Is there a complete gap above band 2 of a tetragonal lattice with space group P4/mnc?

An atom in the infinite continuum has H = −∇² + V with

V = −1.5 (cos x cos z + cos y cos z) + (sin 2x sin y − sin x sin 2y).

The coordinates are the phases bᵢ·r of the cell's reciprocal basis, so ∇² = ∂x² + ∂y² + 1.5∂z², with energies in units of ħ²b₁²/2m. Reciprocal vectors G = (h, j, l) have integer entries, and |G|² = h² + j² + 1.5l². Bound Δ = min E₃(k) − max E₂(k), over the whole Brillouin zone of the primitive cell.

Bounds are rounded outwards (lower ones down, upper ones up), and squared distances are rounded up. Percentages and bounds on Δ come from the printed numbers, unless marked “before rounding” or “by slope”.

Term by term V ≥ −(1.5×2 + 1×2) = −5, and subdividing the cell proves V ≥ v = −3.01. Treated as separate oscillators (uncertified), the wells give Δ ≈ 1.7.

well at (in units of π) | per primitive cell | V | curvatures κ | quanta √(2κ) | lowest level
(0, 0, 0) | 2 | −3.00 | 1.50, 1.50, 4.50 | 1.73, 1.73, 3.00 | 0.23

Symmetry and time reversal leave 1/16 of the zone, a polyhedron with corners Γ = (0, 0, 0), X = (1/2, 0, 0), Z = (0, 0, 1/2), M = (1/2, 1/2, 0), R = (1/2, 0, 1/2) and A = (1/2, 1/2, 1/2), where |k|² ≤ 7/8. Plane waves up to a cutoff give upper bounds. On the rest H(k) ≥ d(G) = (|G| − |k|max)² − 3.01. If every d exceeds 0.9, subtracting Σ V|G⟩⟨G|V/(d − 0.9) over them (Schur) gives a lower matrix, whose levels below 0.9 are lower bounds at every k. Where a coarse search puts the edges, the two matrices give:

G² up to | waves | least d | E₂ at Γ | E₃ at M
4 | 31 | (√5 − 0.935)² − 3.01 ≈ −1.3 | ≤ −0.045, no lower bound | ≤ 0.321, no lower bound
7 | 73 | (√8 − 0.935)² − 3.01 ≈ 0.6 | ≤ −0.155, no lower bound | ≤ 0.210, no lower bound
11.5 | 153 | (√13 − 0.935)² − 3.01 ≈ 4.1 | [−0.1715, −0.1664] | [0.172, 0.188]
18.5 | 291 | (√19 − 0.935)² − 3.01 ≈ 8.7 | [−0.16805, −0.16793] | [0.18454, 0.18493]

With 291 waves, the symmetry points and corners show that Δ ≤ 0.185 + 0.169 = 0.354:

k | levels for V = 0 | lower bands, roughly | E₂ | E₃
Γ | 0, 1 (×4) | −0.55 | [−0.169, −0.167] | [0.533, 0.534]
X | 1/4 (×2), 5/4 (×4) | −0.38 | [−0.382, −0.380] | [0.501, 0.503]
Z | 3/8 (×2), 11/8 (×8) | −0.36 | [−0.356, −0.355] | [0.828, 0.829]
M | 1/2 (×4) | −0.32 | [−0.318, −0.317] | [0.184, 0.185]
R | 5/8 (×4) | −0.32 | [−0.316, −0.315] | [0.469, 0.470]
A | 7/8 (×8) | −0.28 | [−0.278, −0.277] | [0.522, 0.524]

In between, use that H(k) − |k|² is affine in k. Cut the domain into eight cells and freeze the two lowest states of each centre. Their top Ritz value is at least E₂ and convex in k, so the corners prove E₂ ≤ 0.012:

corners (worst 6 cells) | top Ritz value there
Γ, X, M, (1/4, 1/4, 1/4) | 0.012, −0.263, −0.167, −0.180
Γ, Z, (1/4, 0, 1/4), (1/4, 1/4, 1/4) | −0.012, −0.177, −0.218, −0.198
Γ, X, (1/4, 0, 1/4), (1/4, 1/4, 1/4) | −0.032, −0.242, −0.213, −0.189
(1/4, 1/4, 1/4), X, M, A | −0.201, −0.213, −0.219, −0.037
(1/4, 1/4, 1/4), X, R, A | −0.201, −0.181, −0.212, −0.071
(1/4, 1/4, 1/4), Z, R, A | −0.182, −0.197, −0.229, −0.096

For E₃, cut the domain afresh, and in each cell add to the lower matrix a large multiple of the projector on the centre's two lowest states. That has rank two, so the least eigenvalue μ is still at most E₃. For any point c, μ − |k − c|² is concave in k, so its least value at the corners bounds the whole cell. With rounded entries this gives E₃ ≥ 0.117:

corners (worst 6 cells) | μ there | c | squared distance to c | least difference
Γ, X, R, A | 0.373, 0.462, 0.362, 0.310 | (0.27, 0.27, 0.27) | 0.256, 0.236, 0.206, 0.186 | 0.117
(1/4, 1/4, 1/4), X, M, A | 0.353, 0.446, 0.128, 0.414 | (0.5, 0.5, 0.06) | 0.180, 0.256, 0.006, 0.291 | 0.122
(3/8, 3/8, 0), (1/2, 1/4, 0), M, (3/8, 3/8, 1/8) | 0.206, 0.268, 0.143, 0.227 | M | 0.032, 0.063, 0, 0.055 | 0.143
Γ, Z, R, A | 0.466, 0.724, 0.356, 0.306 | (0.3, 0.3, 0.3) | 0.315, 0.240, 0.190, 0.140 | 0.151
(1/4, 1/4, 0), (1/2, 1/4, 0), (3/8, 3/8, 0), (3/8, 3/8, 1/8) | 0.286, 0.266, 0.206, 0.227 | (0.38, 0.38, 0.01) | 0.034, 0.032, 0.001, 0.020 | 0.205
(1/4, 1/4, 0), (1/2, 1/4, 0), (3/8, 3/8, 1/8), (1/4, 1/4, 1/4) | 0.286, 0.264, 0.228, 0.370 | (0.4, 0.35, 0.1) | 0.048, 0.035, 0.003, 0.067 | 0.225

Conversely, E₂ ≥ −0.16805 at Γ and E₃ ≤ 0.18493 at M, so Δ ≤ 0.35298. The slack is the distance to that, as a share of its size. Now bisect the worst cell repeatedly, each half keeping its parent's bound if that is better. Here the corner values and distances aren't rounded. For comparison, the last column uses only that √(E + 3.01) has slope at most 1 in k, with at least as many cells.

cells | max E₂ ≤ | min E₃ ≥ | Δ ≥ | slack | time | Δ ≥, by slope
3 + 3 | 0.141 | 0.048 | −0.093 | 126% | 0.1 s | −3.159
8 + 8 | 0.012 | 0.122 | 0.110 | 69% | 0.5 s | −2.276
40 + 40 | −0.1610 | 0.1837 | 0.3447 | 2.3% | 3.0 s | −1.080
200 + 40 | −0.1679 | 0.1837 | 0.3516 | 0.39% | 5.2 s | −0.326

So 0.3516 ≤ Δ ≤ 0.35298, and the gap is complete. Before rounding, the cutoff's uncertainty in the two levels behind the upper bound makes up 36% of this interval. Discarding the cells whose bounds rule them out puts the maximum within 0.16 of Γ and the minimum within 0.12 of M, up to symmetry, so the gap is indirect. The oscillator estimate is about 4.8 times the gap.

The same proof at other depths gives:

V scaled by | max E₂ | min E₃ | Δ
0.25 | [0.856, 0.857] | [0.478, 0.480] | [−0.379, −0.376]
0.5 | [0.564, 0.566] | [0.417, 0.421] | [−0.149, −0.143]
0.75 | [0.216, 0.217] | [0.320, 0.322] | [0.103, 0.106]
1 | [−0.16805, −0.1679] | [0.1837, 0.18493] | [0.3516, 0.35298]

The gap opens between 0.5 and 0.75 times this depth.